Is there a bond in the 6hσ state of FH⁹⁺?

An electron in ℝ³ has H = −½Δ − 9/r_A − 1/r_B in atomic units, with A and B fixed R apart. In ξ = (r_A+r_B)/R and η = (r_B−r_A)/R, the level that becomes 6h in the united atom, 6hσ, has axial angular momentum m = 0, no node in ξ and 5 nodes in η. With its energy E(R), does W = E + 9/R have a well, or dip under its limit at infinite R?

Bounds are rounded outwards (lower ones down, upper ones up), with the well's depth rounded down and distances after "good to" up. The percentage comes from the printed numbers.

The levels 1sσ, 2pσ, … differ only in η nodes and never cross. At large R the first 5 go to A's n = 1 to 5, so 6hσ ends at −9/8 on A, with n = 6 and parabolic numbers n₁ = 0, n₂ = 5. There W ≈ −9/8 + 8/R − 5/R² − 230/(9R³) (uncertified), which repels at long range through the charges 1 and 8 of the fragments.

With E = −2p²/R², 2r_Ar_B(H−E) is the sum of X = −∂(ξ²−1)∂ + p²(ξ²−1) − 10Rξ on ξ > 1 and Y = −∂(1−η²)∂ + p²(1−η²) − 8Rη on |η| < 1. X's lowest eigenvalue α and Y's sixth β grow with p and cancel at the level, so 6hσ lies above a trial energy exactly when α + β > 0 there. On Laguerre and Legendre series, X and Y are diagonal plus a sum of squares. Dropping the squares beyond a cut gives exact floors under α and β, and zeroing the coefficients beyond it gives ceilings.
An uncertified scan of the curve suggests three distances, and their energies the trial value W = −0.528, where p² = 4.5R + 0.264R²:
R = 9, p² ≈ 61.884: α ≥ −79.9195 and β ≥ 79.9219, so α + β ≥ 0.0024.
R = 10, p² ≈ 71.400: α ≤ −88.954 and β ≤ 88.953, so α + β ≤ −0.001.
R = 11, p² ≈ 81.444: α ≥ −97.99 and β ≥ 98.04, so α + β ≥ 0.05.
So W is under −0.528 at 10 but above it at 9 and 11, and has a minimum between. Shorter cuts at N Laguerre and L Legendre terms show how many that takes:
N | L | W(9) ≥ | W(10) ≤ | W(11) ≥ | well? | time
2 | 9 | −3.58878 | −0.43051 | −7.02003 | undecided | 10 ms
2 | 11 | −0.87887 | −0.51338 | −1.84183 | undecided | 10 ms
2 | 13 | −0.57570 | −0.52290 | −0.99643 | undecided | 10 ms
3 | 15 | −0.52895 | −0.52768 | −0.53462 | undecided | 10 ms
3 | 17 | −0.52820 | −0.52803 | −0.52609 | undecided | 10 ms
4 | 19 | −0.52788 | −0.52806 | −0.52553 | yes | 10 ms

Closer triples narrow it. W(9.4) is at least 0.00027 under W(9.2) and 5.2×10⁻⁵ under W(9.6). W(9.46) is at least 1.5×10⁻⁶ under W(9.44) and 1.3×10⁻⁶ under W(9.48). W(9.46) is at least 2.2×10⁻⁸ under W(9.458) and 6.7×10⁻⁹ under W(9.462). So a minimum lies within 0.002 of 9.46, where W ≤ −0.52886.

Here are more enclosures along 6hσ. The kinetic energy T, and W's slope, which the virial theorem gives as −(W+T)/R from unrounded values, are uncertified.
R | E | W + 9/8 | T | slope
5.7 | [−1.744, −1.743] | [0.959, 0.961] | 1.92 | −0.31
7.6 | [−1.6763, −1.6762] | [0.6329, 0.6331] | 0.965 | −0.062
9.4 | [−1.4864, −1.4863] | [0.5960, 0.5962] | 0.533 | −0.00047
11.2 | [−1.3290, −1.3289] | [0.5995, 0.5997] | 0.529 | −0.00031
15 | [−1.2261, −1.2260] | [0.4989, 0.4990] | 1.07 | −0.030
24 | [−1.178, −1.177] | [0.322, 0.323] | 1.11 | −0.013

To cover the gaps between these points, note that the product RE falls as R grows, with slope −T. So a floor under E at R keeps W ≥ −0.532 inwards as far as (RE + 9)/(−0.532):
E(11.2) ≥ −1.329 gives RW ≥ −5.8848, good to 11.07.
E(11.07) ≥ −1.3385 gives RW ≥ −5.817195, good to 10.94.
E(10.94) ≥ −1.3483 gives RW ≥ −5.750402, good to 10.81.
E(10.81) ≥ −1.3585 gives RW ≥ −5.685385, good to 10.69.
E(10.69) ≥ −1.3681 gives RW ≥ −5.624989, good to 10.58.
E(10.58) ≥ −1.3771 gives RW ≥ −5.569718, good to 10.47.
E(10.47) ≥ −1.3864 gives RW ≥ −5.515608, good to 10.37.
E(10.37) ≥ −1.395 gives RW ≥ −5.46615, good to 10.275.
E(10.275) ≥ −1.4033 gives RW ≥ −5.4189075, good to 10.186.
E(10.186) ≥ −1.4112 gives RW ≥ −5.3744832, good to 10.103.
In all, 42 steps reach 0, the shortest 0.054 long at R = 9.46. W ≥ −0.5295 takes 110 steps (0.9 s). W ≥ −0.52895 takes 329 steps (3.3 s).

So the least W for R ≤ 11.2 is in [−0.52895, −0.52886], a gap of 2.6% of the depth 0.00345 that comes next. Leaving the well outwards costs at least 0.00345 hartree, as W(11.2) ≥ −0.52541. Its bottom is at least 0.59 above −9/8, so this well is only metastable.